Bounds on the magnetization curve of the spin-1 Heisenberg antiferromagnet on a four-coordinated hexagonal net, J = (1, 1)

Spins 1 sit on an infinite four-coordinated hexagonal net. Its 3D cell has six sites (A1 to A6), and A4(0,0,1) is A4 shifted by (0,0,1) cells. Each cell's twelve bonds form two symmetry classes:
class 1, J₁ = 1: A1–A4, A1–A4(0,0,1), A2–A6, A2–A6(0,0,1), A3–A5, A3–A5(0,0,1) (making chains)
class 2, J₂ = 1: A1–A2, A1–A3, A2–A3, A4–A5(1,1,0), A4–A6(1,0,0), A5–A6(0,−1,0) (making triangles)
H = Σ J Sᵢ·Sⱼ − h Σ Sᶻᵢ counts each bond once, with ħ = 1. Bound the ground-state energy per site e at every h ≥ 0, and the field h* at which all spins become polarized.

Decimal bounds and ranges are rounded outwards (lower ends down, upper ends up). Gaps come from the rounded bounds.

Let c₁, c₂ be the mean of ⟨S·S⟩ over each class, and m that of ⟨Sᶻ⟩. Then e = c₁ + c₂ − hm. A piece with total spin T has Tᶻ ≤ T, so any rising line under its levels, plotted against T, is an operator inequality in Tᶻ. Averaged over the piece's symmetry copies, it holds for these means in any state. S₁, S₂, … are a piece's spins as listed, and a sum of spins shares its letter with its quantum number.

The bond A1–A4 has levels −2, −1, 1 at T = 0, 1, 2, so c₁ ≥ max[−2, 2m − 2, 4m − 3].
The bond A1–A2 likewise gives c₂ ≥ max[−2, 2m − 2, 4m − 3].
(a) On the triangle {A1, A2, A3}, T = S₁+S₂+S₃ gives S₁·S₂ + S₁·S₃ + S₂·S₃ = (1/2)T(T+1) − 3. Its lowest level for each T is −3, −2, 0, 3 at T = 0, 1, 2, 3, and Tᶻ averages to 3m. So
  3c₂ ≥ max[−3, 3m − 3, 6m − 4, 9m − 6].
(b) On the 5-site piece {A1, A4, A4(0,0,1), A2, A3}, K = S₄+S₅, L = S₂+S₃+K and T = S₁+L give 2S₁·L + S₄·S₅ = T(T+1) − L(L+1) + (1/2)K(K+1) − 4. Its lowest level for each T is −6, −8, −9, −9, −1, 9 at T = 0, 1, 2, 3, 4, 5, and Tᶻ averages to 5m. So
  4c₁ + 5c₂ ≥ max[−9, 40m − 33, 50m − 41].

Minimizing e under these, with c₁ ≤ 1, c₂ ≤ 1 and |m| ≤ 1, gives a broken line:
h | optimal c₁, c₂ | optimal m | e ≥
0 to 2/5 | −2, −1/5 | 0 | −11/5
2/5 to 3 | −18/13, −9/13 | 4/13 | −27/13 − (4/13)h
3 to 4 | −4/3, −2/3 | 1/3 | −2 − (1/3)h
4 to 6 | −1, −1/3 | 1/2 | −4/3 − (1/2)h
6 to 7 | −1/3, 0 | 2/3 | −1/3 − (2/3)h
above 7 | 1, 1 | 1 | 2 − h
As e is concave in h, and its slope is at least −1, only the corners need proof, each by a positive combination of the inequalities. For example:
  h = 0: e = (1/5)c₁ + (1/5)(4c₁ + 5c₂) ≥ −2/5 − 9/5 = −11/5
  h = 4: e = (c₁ − 2m) + (c₂ − 2m) ≥ −2 − 4/3 = −10/3
  h = 7: e = (c₁ − 4m) + (c₂ − 3m) ≥ −3 − 2 = −5

Trial states give upper bounds. In the cone state the spins have azimuth 0° at A1, 120° at A2, 240° at A3, 180° at A4, 60° at A5, 300° at A6 in every cell, and one polar angle θ. So e ≤ −(3/2) sin²θ + 2 cos²θ − h cos θ, which is least at cos θ = (1/7)h, up to 1.
State 1 has all spins up: c₁ = 1, c₂ = 1 and m = 1, so e ≤ 2 − h.

The pieces are added one at a time below. Gaps are relative to 1.500, the size of the trial energy at h = 0. The last column is what the inequalities allow once e is at most the trial energy, before that is rounded.
h | e ≥ from bonds | with (a) | with (b) | e ≤ | gap | m over its saturated value
0 | −4.000 | −3.000 | −2.200 | −1.500 (cone) | 47% | ≤ 0.46
1 | −4.000 | −3.000 | −2.385 | −1.571 (cone) | 54% | ≤ 0.56
2 | −4.000 | −3.000 | −2.693 | −1.785 (cone) | 61% | ≤ 0.64
3 | −4.000 | −3.000 | −3.000 | −2.142 (cone) | 57% | ≤ 0.72
4 | −4.000 | −3.334 | −3.334 | −2.642 (cone) | 46% | 0.12 to 0.79
5 | −4.500 | −3.834 | −3.834 | −3.285 (cone) | 37% | 0.23 to 0.86
6 | −5.000 | −4.334 | −4.334 | −4.071 (cone) | 18% | 0.36 to 0.93

Above h = 7 the lower bound equals the polarized state's energy, so h* ≤ 7. The cone is lower than that state up to h = 7. So h* = 7 exactly.